Two electrons in an oblate quantum dot

Two electrons in a trap with frequencies 1, 1 and 1.2 have the relative Hamiltonian H = p² + ¼[x² + y² + 1.44z²] + λ/r on ℝ³, in oscillator units, with λ = 20. E₁ ≤ E₂ ≤ … are its triplet levels that are odd in z, with angular momentum 2 about that axis.

Bounds, including ρ, are rounded outwards (lower ones down, upper ones up). Gaps come from the printed numbers.

At λ = 0, the levels 1.2(i + ½) + (j + 1), with i odd and j = 2, 4, …, begin with 4.8 at (1, 2), 6.8 at (1, 4), 7.2 at (3, 2), 8.8 at (1, 6), 9.2 at (3, 4), 9.6 at (5, 2), 10.8 at (1, 8), 11.2 at (3, 6), 11.6 at (5, 4), 12 at (7, 2) and 12.8 at (1, 10). The tangent 20/r ≥ 30/3.83 − 10r²/3.83³ takes 0.7120 off each squared trap frequency, leaving modes 0.8532 and 0.5367. So E₁ ≥ 10.722 from 7.8329 + 1.5 × 0.8532 + 3 × 0.5367 and E₂ ≥ 11.796 from 7.8329 + 1.5 × 0.8532 + 5 × 0.5367.

Trial functions are rᵏ Y(l, m = 2) exp(−0.275r²), with θ the angle from the z axis and |l| ≤ k ≤ D. H sends rᵏ to [l(l + 1) − k(k + 1)]rᵏ⁻² + λrᵏ⁻¹ + (1.1k + 1.65)rᵏ + (−0.0525 + 0.11 cos²θ)rᵏ⁺², and between l = 3, 5 and 7, cos²θ has diagonal 1/3, 17/39, 103/221 and couplings √(4/99) and √(96/1859).

Levels rise with λ, and if Eₙ₊₁ ≥ ρ, a state with mean η < ρ and variance σ² proves Eₙ ≥ η − σ²/(ρ − η). So start from E₁₁ ≥ 12.8, and raise λ while the Ritz value of E₁₀ (D = 28) stays under that.
λ | Ritz values just below η | η − σ²/(ρ − η) | from here on
2.5 | 10.33, 11.51, 11.87, 12.27 | 12.6794 − (2.3×10⁻¹⁹)/(12.8 − 12.6794) | E₁₀ ≥ 12.679
3.5 | 10.21, 10.62, 11.78, 12.14 | 12.5297 − (1.4×10⁻¹⁸)/(12.679 − 12.5297) | E₉ ≥ 12.529
4.5 | 10.13, 10.50, 10.91, 12.05 | 12.4024 − (2.1×10⁻¹⁸)/(12.529 − 12.4024) | E₈ ≥ 12.402
5.5 | 8.94, 10.41, 10.78, 11.20 | 12.31301 − (9.79×10⁻¹⁹)/(12.402 − 12.31301) | E₇ ≥ 12.313
9 | 9.58, 10.01, 11.36, 11.75 | 12.1989 − (5.6×10⁻²²)/(12.313 − 12.1989) | E₆ ≥ 12.198
10.5 | 8.36, 10.00, 10.46, 11.75 | 12.1509 − (4.6×10⁻²¹)/(12.198 − 12.1509) | E₅ ≥ 12.15
11.5 | 8.66, 10.28, 10.75 | 12.0103 − (1.3×10⁻²⁰)/(12.15 − 12.0103) | E₄ ≥ 12.01
15.5 | 9.84, 11.37 | 11.8846 − (5.1×10⁻²⁴)/(12.01 − 11.8846) | E₃ ≥ 11.884
17 | 10.27 | 11.76203 − (1.04×10⁻²²)/(11.884 − 11.76203) | E₂ ≥ 11.762

At λ = 20, take ρ = 11.762. The same inequality, Temple's, now bounds E₁ from the unrounded η and σ². E₁'s gap is relative to its Coulomb shift 6.30.
D | functions | E₁ | σ² for E₁ | gap | time
4 | 2 | [7.92, 11.42] | 1.2 | 56% | 4 ms
6 | 6 | [10.99, 11.12] | 0.077 | 2.1% | 6 ms
8 | 12 | [11.0962, 11.0995] | 0.0021 | 0.052% | 8 ms
12 | 30 | [11.09912904, 11.09912953] | 3.2×10⁻⁷ | 7.8×10⁻⁶% | 10 ms
16 | 56 | [11.099129497, 11.099129499] | 2.0×10⁻¹¹ | 3.2×10⁻⁸% | 30 ms
For E₁ alone, ρ = 11.796 would have served too. E₁'s trial state has weights 0.9470, 0.0518, 0.0012 in l = 3, 5, 7, and under 0.0001 in each other l.